The muonic molecule ppμ with rounded masses: a lower bound from the local energy, built term by term

Particles 1, 2 and 3 move with masses 9, 9 and 1 and charges 1, 1 and −1, and their centre of mass is at rest. The distances of 1 and 2 from 3 are a and b, and from each other u. Throughout, ∇² stands for Σ∇ᵢ²/mᵢ and ∇f·∇g for Σ∇ᵢf·∇ᵢg/mᵢ, summed over the moving particles. E is the ground-state energy. In units with ħ = 1, in which the Coulomb energy of unit charges at unit distance is 1,
  H = −∇²/2 + V, with V = −1/a − 1/b + 1/u.
A large variational calculation gives E ≈ −0.495249 (computed), and the continuum starts at −0.45. The task is to prove a lower bound without a basis set.

Use Hylleraas's coordinates s = a + b, t = a − b and u. Let p = ab, and let c = (a² + b² − u²)/(2ab) be the cosine of the angle at 3. So V = 1/u − s/p, and the configurations are |t| ≤ u ≤ s. The lowest state is unique and has no nodes, so it is a function of s, t and u that is even in t. With Δ = ∇²,
  |∇s|² = 20/9 + 2c, |∇t|² = 20/9 − 2c, |∇u|² = 2/9, ∇s·∇t = 0, ∇s·∇u = s(1 − c)/(9u), ∇t·∇u = t(1 + c)/(9u), Δs = 20s/(9p), Δt = −20t/(9p), Δu = 4/(9u).

The local energy of φ = exp(−S) is
  W = Hφ/φ = V + ΔS/2 − |∇S|²/2.
For any state ψ of this form, integration by parts gives ⟨ψ|H − W|ψ⟩ = ∫|∇ψ − ψ∇φ/φ|²/2 ≥ 0, so E ≥ inf W (Barta's inequality). Here S must be finite inside the region. It may have cusps, but no kink across a surface, which would add a delta function to W. W is concave in the coefficients of S, so optimizing them is a convex problem with one constraint for each configuration, and only a few constraints are active. Adding a multiple of f to S changes W at the rate Δf/2 − ∇S·∇f. It can raise the best bound by at most its coefficient times the sum of these rates, weighted by the active constraints' Lagrange multipliers. Limits are for ε → 0⁺. Where W diverges, the constraint is that its leading coefficient is not negative, and the rates are those of that coefficient. The rates use the printed coefficients. Multipliers and optimized values are only computed. The multipliers add up to 1, apart from those where W diverges, and negligible ones are left out. “Proved” means that W ≥ the bound, with its denominators cleared, was verified rigorously for all configurations by Bernstein subdivision. Proved bounds are rounded down, and the gaps and their percentages come from the bounds and E as printed.

Start with S = αs + βu, for which
  W = (2β + 9)/(9u) − 10α²/9 − β²/9 − αβs(1 − c)/(9u) + (10α − 9)s/(9p) − α²c.
With β = 0 and α = 0.9, E ≥ −1.71 is proved, which leaves a gap of 1.2 to the computed E.
At the optimum, the active constraints are:
  (1) s = 2/ε, t = 1/ε, u = 1/ε (both far away, in line on the same side of 3): W → −19α²/9 − β²/9, multiplier 1
  (2) s = 5 + ε, t = 5, u = 5 (particle 2 at 3, in line on the same side of 3): εW → 20α/9 − 2, multiplier 1.7

Each new term comes from a scan of simple ones, with constants sized from the variational wave function. Every candidate in turn is added, with all the coefficients roughly optimized, and one is picked by how much of the gap it closes, with a penalty for a long Δf. The other candidates shown are sampled afterwards, favouring those that gain, but leaving out any that beat it or nearly tie. Pairs of the candidates shown are tried too, though some may be skipped. A pair is kept only if it looks clearly better than those tried that include the term picked and have no tiny coefficient. The search also tries dropping a term that it added earlier, or changing any constant in it. These tries are reported only when they are adopted.

Round 1. About 90 candidates are tried for a term γf, including these:
  f = su²/(100 + s² + t²).
  f = ln(2 + a) + ln(2 + b), Δf = 20/(9a(2 + a)) − 10/(9(2 + a)²) + 20/(9b(2 + b)) − 10/(9(2 + b)²).
  f = t²u/s², Δf = 4t²(1 + 2c)/(9s²u) + 4u(10 − 9c)/(9s²) + 4t²u(10 + 9c)/(3s⁴) − 80t²u/(9s²p).
  f = t²/(s + u), Δf = 4(10 − 9c)/(9(s + u)) − 40t²/(9p(s + u)) − 4t²(2 + c)/(9u(s + u)²) − 20st²/(9p(s + u)²) + 4st²(1 − c)/(9u(s + u)³) + 4t²(11 + 9c)/(9(s + u)³).
  f = u³/s², Δf = 4u(1 + c)/(3s²) + 4u³(10 + 9c)/(3s⁴) − 40u³/(9s²p).
  f = st²/(s² + t²), Δf = 4s(s⁶ − 63s⁴t² + 18s⁴u² − 41s²t⁴ − 72s²t²u² + 23t⁶ + 54t⁴u²)/(9(s² + t²)³(s² − t²)).
  f = st²/(100 + s² + t²).
With all the coefficients optimized again:
  f | rates at (1), (2) | weighted sum | best γ | bound
  su²/(100 + s² + t²) | 0.46, 0.37 | 1.1 | no gain (meaning under about 1% of what is left to gain)
  ln(2 + a) + ln(2 + b) | 0, 1.1 | 1.9 | 2.7 | −0.91
  t²u/s² | 0.95, −8.9 | −14 | −0.055 | −1.44
  t²/(s + u) | 0.42, −2.8 | −4.3 | −0.15 | −1.22
  u³/s² | 0.95, −4.4 | −6.5 | no gain
  st²/(s² + t²) | 0.46, −1.1 | −1.4 | −0.17 | −1.49
  st²/(100 + s² + t²) | 0.46, −0.37 | −0.17 | no gain
Keep ln(2 + a) + ln(2 + b), so that S = αs + βu + γ(ln(2 + a) + ln(2 + b)).
With γ = 2.7, β = 0.5 and α = −0.16, E ≥ −0.92 is proved, which leaves a gap of 0.42.
At the optimum, the active constraints are:
  (1) s = 3.28, t = 2.24, u = 2.24 (in line on the same side of 3): multiplier 0.86
  (2) s = 1/ε + 1.25, t = 1/ε, u = 1/ε + 1.25 (particle 1 far away, in line on opposite sides of 3): W → −α²/9 − 2αβ/9 − 8αγ/189 − β²/9 − 8βγ/189 − 320γ²/3969 + 16α/9 + 2368γ/3969 − 8/5, multiplier 0.14
Constraint (1) lies on u = t, where
  W = (2β + 9)/(9t) + 20γ/(9(2 + 0.5s + 0.5t)(s + t)) − 5γ/(9(2 + 0.5s + 0.5t)²) + 40γ/(9(4 + s − t)(s − t)) − 20γ/(9(4 + s − t)²) + 4(10α − 9)s/(9(s² − t²)) − (β + 0.5γ/(2 + 0.5s + 0.5t) − γ/(4 + s − t))²/9 − 19(α + 0.5γ/(2 + 0.5s + 0.5t) + γ/(4 + s − t))²/9.

Round 2. About 90 candidates are tried for a term δf, including these:
  f = ln(30 + s² + t²), Δf = 8(900 + 11s² + 11t² + 18u²)/(9(30 + s² + t²)²).
  f = ln(5 + s − u), Δf = −4/(9u(5 + s − u)) + 20s/(9p(5 + s − u)) − 2(11 + 9c)/(9(5 + s − u)²) + 2s(1 − c)/(9u(5 + s − u)²).
  f = t²u/s².
  f = u²/(2 + s)³, Δf = 4/(3(2 + s)³) + 4s(c − 1)/(3(2 + s)⁴) − 20su²/(3p(2 + s)⁴) + 8u²(10 + 9c)/(3(2 + s)⁵).
  f = ln(10 + s² + t²), Δf = 8(300 + 11s² + 11t² + 18u²)/(9(10 + s² + t²)²).
  f = a²/(1 + a) + b²/(1 + b), Δf = 20/(3(1 + a)) − 20a/(3(1 + a)²) + 20a²/(9(1 + a)³) + 20/(3(1 + b)) − 20b/(3(1 + b)²) + 20b²/(9(1 + b)³).
  f = t²/u, Δf = −4t²(1 + c)/(9u³) + 40/(9u) − 40t²/(9up) − 4c/u.
With all the coefficients optimized again:
  f | rates at (1), (2) | weighted sum | best δ | bound
  ln(30 + s² + t²) | −0.16, 0 | −0.14 | −1.4 | −0.78
  ln(5 + s − u) | −0.11, 0.36 | −0.044 | −3.1 | −0.81
  t²u/s² | −0.12, −2.6 | −0.47 | −0.13 | −0.88
  u²/(2 + s)³ | 0.039, 0 | 0.034 | 6.1 | −0.74
  ln(10 + s² + t²) | −0.34, 0 | −0.29 | −0.69 | −0.74
  a²/(1 + a) + b²/(1 + b) | −0.17, 1.6 | 0.078 | 0.62 | −0.86
  t²/u | −3.6, 0.98 | −3.0 | −0.14 | −0.63
Keep t²/u, so that S = αs + βu + γ(ln(2 + a) + ln(2 + b)) + δt²/u.
With δ = −0.14, γ = 0.9, β = 0.2 and α = 0.37, E ≥ −0.629 is proved, which leaves a gap of 0.13.
At the optimum, the active constraints are:
  (1) s = 1.88, t = 0.03, u = 1.39 (95° apart as seen from 3): multiplier 0.49
  (2) s = 7.08, t = 5.19, u = 5.36 (32° apart as seen from 3): multiplier 0.49
  (3) s = 9, t = 7, u = 7 (in line on the same side of 3): multiplier 0.02

Round 3. About 90 candidates are tried for a term ηf, including these:
  f = u/(2 + s), Δf = 4/(9u(2 + s)) + 2s(c − 1)/(9u(2 + s)²) − 20su/(9p(2 + s)²) + 4u(10 + 9c)/(9(2 + s)³).
  f = u/(5 + s)², Δf = 4/(9u(5 + s)²) + 4s(c − 1)/(9u(5 + s)³) − 40su/(9p(5 + s)³) + 4u(10 + 9c)/(3(5 + s)⁴).
  f = u²/(2 + s)², Δf = 4/(3(2 + s)²) + 8s(c − 1)/(9(2 + s)³) − 40su²/(9p(2 + s)³) + 4u²(10 + 9c)/(3(2 + s)⁴).
  f = t⁴/(2 + s)⁴, Δf = 8t²(10 − 9c)/(3(2 + s)⁴) − 80t⁴/(9p(2 + s)⁴) − 80st⁴/(9p(2 + s)⁵) + 40t⁴(10 + 9c)/(9(2 + s)⁶).
  f = ln(1 + a) + ln(1 + b), Δf = 20/(9a(1 + a)) − 10/(9(1 + a)²) + 20/(9b(1 + b)) − 10/(9(1 + b)²).
With all the coefficients optimized again:
  f | rates at (1), (2), (3) | weighted sum | best η | bound
  u/(2 + s) | −0.050, 0.090, 0.092 | 0.021 | 1.4 | −0.609
  u/(5 + s)² | −0.0053, 0.0087, 0.0083 | 0.0018 | 11 | −0.617
  u²/(2 + s)² | −0.011, 0.13, 0.13 | 0.061 | 0.90 | −0.591
  t⁴/(2 + s)⁴ | 0.000057, 0.035, 0.039 | 0.018 | 0.49 | −0.622
  ln(1 + a) + ln(1 + b) | 0.20, −0.29, −0.31 | −0.050 | −0.15 | −0.622
Keep u²/(2 + s)², so that S = αs + βu + γ(ln(2 + a) + ln(2 + b)) + δt²/u + ηu²/(2 + s)².
With η = 0.9, δ = −0.12, γ = 1.24, β = 0.04 and α = 0.32, E ≥ −0.593 is proved, which leaves a gap of 0.098.
At the optimum, the active constraints are:
  (1) s = 2.83, t = 1.03, u = 1.97 (79° apart as seen from 3): multiplier 0.657
  (2) s = 1/ε + 2.2, t = 1/ε, u = 1/ε (particle 1 far away, in line on the same side of 3): multiplier 0.25
  (3) s = 2.8, t = 1.6, u = 2.8 (in line on opposite sides of 3): multiplier 0.09
  (4) s = 2.1, t = 0, u = 1.5 (91° apart as seen from 3): multiplier 0.003
Constraint (2) lies on s = 1/ε + ℓ, t = 1/ε, u = 1/ε for some ℓ, where
  W → 2(10α − 20δ − 9)/(9ℓ) + 20γ/(9ℓ(2 + 0.5ℓ)) − 5γ/(9(2 + 0.5ℓ)²) − (β + δ − 0.5γ/(2 + 0.5ℓ))²/9 − 19(α + 0.5γ/(2 + 0.5ℓ))²/9.

Round 4. Try other constants in the term ln(2 + a) + ln(2 + b), written as ln(k + a) + ln(k + b):
  k = 0.3: −0.712
  k = 1: −0.649
  k = 5: −0.574
  k = 10: −0.607
Keep k = 5, so that S = αs + βu + γ(ln(5 + a) + ln(5 + b)) + δt²/u + ηu²/(2 + s)².
With η = 0.9, δ = −0.127, γ = 3, β = 0.04 and α = 0.23, E ≥ −0.578 is proved, which leaves a gap of 0.083.
At the optimum, the active constraints are:
  (1) s = 4.54, t = 2.3, u = 2.88 (53° apart as seen from 3): multiplier 0.794
  (2) s = 2.88, t = 2.01, u = 2.88 (in line on opposite sides of 3): multiplier 0.11
  (3) s = 1.4, t = 0, u = 1.4 (in line on opposite sides of 3): multiplier 0.09
  (4) s = 1/ε + 3, t = 1/ε, u = 1/ε + 3 (particle 1 far away, in line on opposite sides of 3): multiplier 0.006
Constraint (3) lies on s = u, t = 0, where
  W = (40α + 2β + 38δ − 27)/(9u) + 2η/(3(2 + u)²) − 88ηu/(9(2 + u)³) + 2ηu²/(3(2 + u)⁴) + 40γ/(9u(5 + 0.5u)) − 10γ/(9(5 + 0.5u)²) − (α + β + 2ηu/(2 + u)² − 2ηu²/(2 + u)³ + γ/(5 + 0.5u))²/9.

Round 5. About 90 candidates are tried for a term ζf, including these:
  f = u/(5 + s), Δf = 4/(9u(5 + s)) + 2s(c − 1)/(9u(5 + s)²) − 20su/(9p(5 + s)²) + 4u(10 + 9c)/(9(5 + s)³).
  f = ln(30 + u²), Δf = 4/(3(30 + u²)) − 8u²/(9(30 + u²)²).
  f = u²/(2 + s)³.
  f = ln(30 + s² + t²).
  f = t²u/s².
With all the coefficients optimized again:
  f | rates at (1), (2), (3), (4) | weighted sum | best ζ | bound
  u/(5 + s) | 0.037, −0.15, −0.11, 0 | 0.0030 | 2.9 | −0.569
  ln(30 + u²) | 0.0064, −0.015, 0.0020, 0 | 0.0036 | 5.0 | −0.562
  u²/(2 + s)³ | 0.025, −0.13, −0.14, 0 | −0.0071 | −0.98 | −0.569
  ln(30 + s² + t²) | −0.13, 0.37, 0.40, 0 | −0.027 | −0.28 | −0.570
  t²u/s² | 0.51, −2.7, 3.0, 1.3 | 0.39 | 0.012 | −0.572
Keep ln(30 + u²), so that S = αs + βu + γ(ln(5 + a) + ln(5 + b)) + δt²/u + ηu²/(2 + s)² + ζ ln(30 + u²).
With ζ = 5, η = 0.9, δ = −0.137, γ = 3.2, β = −0.74 and α = 0.204, E ≥ −0.565 is proved, which leaves a gap of 0.070.
At the optimum, the active constraints are:
  (1) s = 4.81, t = 2.39, u = 2.99 (51° apart as seen from 3): multiplier 0.774
  (2) s = 5.06, t = 4.01, u = 5.06 (in line on opposite sides of 3): multiplier 0.22
  (3) s = 1/ε + 3, t = 1/ε, u = 1/ε + 3 (particle 1 far away, in line on opposite sides of 3): multiplier 0.006
  (4) s = ε, t = 0, u = ε (both at 3, in line on opposite sides of 3): εW → 40α/9 + 2β/9 + 8γ/9 + 38δ/9 − 3, multiplier 0.041
Constraint (3) lies on s = 1/ε + ℓ, t = 1/ε, u = 1/ε + ℓ for some ℓ, where
  W → 2(10α − 20δ − 9)/(9ℓ) + 20γ/(9ℓ(5 + 0.5ℓ)) − 5γ/(9(5 + 0.5ℓ)²) − (α + β − δ + 0.5γ/(5 + 0.5ℓ))²/9 − 19(2δ − 0.5γ/(5 + 0.5ℓ))²/9.

Round 6. About 80 candidates are tried for a term κf, including these:
  f = t²/(1 + u), Δf = 4(10 − 9c)/(9(1 + u)) − 40t²/(9p(1 + u)) − 4t²(2 + c)/(9u(1 + u)²) + 4t²/(9(1 + u)³).
  f = st²/(10 + s² + t²).
  f = u/(2 + s).
  f = ln(10 + a²) + ln(10 + b²), Δf = 20/(3(10 + a²)) − 40a²/(9(10 + a²)²) + 20/(3(10 + b²)) − 40b²/(9(10 + b²)²).
  f = st²/(100 + s² + t²).
With all the coefficients optimized again:
  f | rates at (1), (2), (3), (4) | weighted sum | best κ | bound
  t²/(1 + u) | −0.23, 0.21, 2.9, 0 | −0.11 | −0.11 | −0.555
  st²/(10 + s² + t²) | −0.16, −0.31, 0.73, 0 | −0.19 | −0.18 | −0.539
  u/(2 + s) | 0.091, −0.24, 0, 0.11 | 0.022 | 0.083 | −0.561
  ln(10 + a²) + ln(10 + b²) | −0.18, 0.47, −0.026, 0 | −0.036 | −0.055 | −0.561
  st²/(100 + s² + t²) | −0.071, 0.11, 0.73, 0 | −0.026 | −0.24 | −0.558
Keep st²/(10 + s² + t²), so that S = αs + βu + γ(ln(5 + a) + ln(5 + b)) + δt²/u + ηu²/(2 + s)² + ζ ln(30 + u²) + κst²/(10 + s² + t²).
With κ = −0.18, ζ = 5, η = 0.7, δ = −0.074, γ = 3.14, β = −0.6 and α = 0.175, E ≥ −0.542 is proved, which leaves a gap of 0.047.
At the optimum, the active constraints are:
  (1) s = 6, t = 3.3, u = 3.9 (49° apart as seen from 3): multiplier 0.446
  (2) s = 3.04, t = 0, u = 2.08 (86° apart as seen from 3): multiplier 0.32
  (3) s = 1/ε + 2.4, t = 1/ε, u = 1/ε + 1.8 (particle 1 far away, 120° apart as seen from 3): multiplier 0.09
  (4) s = 2.3, t = 1.78, u = 2.3 (in line on opposite sides of 3): multiplier 0.09
  (5) s = 1/ε + 2.3, t = 1/ε, u = 1/ε (particle 1 far away, in line on the same side of 3): multiplier 0.05
  (6) s = 2.4, t = 0, u = 2.4 (in line on opposite sides of 3): multiplier 0.004

Round 7. About 40 candidates are tried for a term νf, including these:
  f = s²/(20 + s), Δf = 4(10 + 9c)/(9(20 + s)) + 40s²/(9p(20 + s)) − 8s(10 + 9c)/(9(20 + s)²) − 20s³/(9p(20 + s)²) + 4s²(10 + 9c)/(9(20 + s)³).
  f = ln(3 + u), Δf = 4/(9u(3 + u)) − 2/(9(3 + u)²).
  f = t²/(s + u).
  f = t⁴/(2 + s)⁴.
  f = u/(2 + s).
With all the coefficients optimized again:
  f | rates at (1), (2), (3), (4), (5), (6) | weighted sum | best ν | bound
  s²/(20 + s) | −0.29, 0.080, 0.49, 0.91, −0.85, 0.35 | −0.019 | −0.038 | −0.539
  ln(3 + u) | −0.0047, −0.0068, 0, −0.022, 0, −0.021 | −0.0063 | −2.2 | −0.532
  t²/(s + u) | −0.014, 0.41, 0.55, −1.8, −0.58, 0.88 | −0.013 | no gain
  t⁴/(2 + s)⁴ | 0.031, 0, 0, −0.063, 0, 0 | 0.0082 | no gain
  u/(2 + s) | 0.080, 0.029, 0, −0.60, 0, −0.23 | −0.010 | −0.17 | −0.539
Keep ln(3 + u), so that S = αs + βu + γ(ln(5 + a) + ln(5 + b)) + δt²/u + ηu²/(2 + s)² + ζ ln(30 + u²) + κst²/(10 + s² + t²) + ν ln(3 + u).
With ν = −2, κ = −0.2, ζ = 6, η = 0.8, δ = −0.073, γ = 3.1, β = −0.54 and α = 0.191, E ≥ −0.534 is proved, which leaves a gap of 0.039.
At the optimum, the active constraints are:
  (1) s = 7.11, t = 4.02, u = 4.66 (47° apart as seen from 3): multiplier 0.49
  (2) s = 2.7, t = 0, u = 1.7 (78° apart as seen from 3): multiplier 0.34
  (3) s = 6.29, t = 5.25, u = 6.29 (in line on opposite sides of 3): multiplier 0.09
  (4) s = 1/ε + 2.5, t = 1/ε, u = 1/ε + 2.5 (particle 1 far away, in line on opposite sides of 3): multiplier 0.04
  (5) s = 2, t = 1.8, u = 2 (in line on opposite sides of 3): multiplier 0.02
  (6) s = 2.7, t = 0, u = 2.7 (in line on opposite sides of 3): multiplier 0.02

Round 8. About 17 candidates are tried for a term τf, including these:
  f = u/(2 + s)², Δf = 4/(9u(2 + s)²) + 4s(c − 1)/(9u(2 + s)³) − 40su/(9p(2 + s)³) + 4u(10 + 9c)/(3(2 + s)⁴).
  f = t²/(2 + s)², Δf = 4(10 − 9c)/(9(2 + s)²) − 40t²/(9p(2 + s)²) − 40st²/(9p(2 + s)³) + 4t²(10 + 9c)/(3(2 + s)⁴).
  f = ln(10 + s² + t²).
  f = t²/(3 + u), Δf = 4(10 − 9c)/(9(3 + u)) − 40t²/(9p(3 + u)) − 4t²(2 + c)/(9u(3 + u)²) + 4t²/(9(3 + u)³).
  f = u³/(2 + s)², Δf = 8u/(3(2 + s)²) + 4su(c − 1)/(3(2 + s)³) − 40su³/(9p(2 + s)³) + 4u³(10 + 9c)/(3(2 + s)⁴).
  f = ln(0.5 + s − u), Δf = −4/(9u(0.5 + s − u)) + 20s/(9p(0.5 + s − u)) − 2(11 + 9c)/(9(0.5 + s − u)²) + 2s(1 − c)/(9u(0.5 + s − u)²).
With all the coefficients optimized again:
  f | rates at (1), (2), (3), (4), (5), (6) | weighted sum | best τ | bound
  u/(2 + s)² | 0.0197, 0.0289, −0.0491, 0, −0.726, −0.0814 | −0.0011 | no gain
  t²/(2 + s)² | 0.051, 0.082, −0.20, 0, −3.0, 0.19 | −0.021 | −0.033 | −0.532
  ln(10 + s² + t²) | −0.233, 0.130, 0.305, 0, 0.889, 0.709 | −0.011 | no gain
  t²/(3 + u) | −0.21, 0.38, 0.087, 2.4, −5.9, 0.74 | 0.027 | no gain
  u³/(2 + s)² | 0.45, 0.14, −2.2, −1.8, −2.9, −0.63 | −0.073 | −0.025 | −0.531
  ln(0.5 + s − u) | −0.56, −0.63, 4.6, 1.8, 23, 3.1 | 0.52 | 0.028 | −0.526
Keep ln(0.5 + s − u), so that S = αs + βu + γ(ln(5 + a) + ln(5 + b)) + δt²/u + ηu²/(2 + s)² + ζ ln(30 + u²) + κst²/(10 + s² + t²) + ν ln(3 + u) + τ ln(0.5 + s − u).
With τ = 0.03, ν = −3, κ = −0.23, ζ = 5, η = 1.14, δ = −0.062, γ = 3, β = −0.23 and α = 0.212, E ≥ −0.527 is proved, which leaves a gap of 0.032.

In all, S = 0.212s − 0.23u + 3(ln(5 + a) + ln(5 + b)) − 0.062t²/u + 1.14u²/(2 + s)² + 5 ln(30 + u²) − 0.23st²/(10 + s² + t²) − 3 ln(3 + u) + 0.03 ln(0.5 + s − u)
gives E ≥ −0.527. The gap is 2.6% of the first one, and 70% of the binding energy. Optimized, all the terms give −0.526, and leaving out one that was added earlier would give:
  without ln(5 + a) + ln(5 + b): −0.689
  without t²/u: −0.578
  without u²/(2 + s)²: −0.573
  without ln(30 + u²): −0.544
  without st²/(10 + s² + t²): −0.551
  without ln(3 + u): −0.536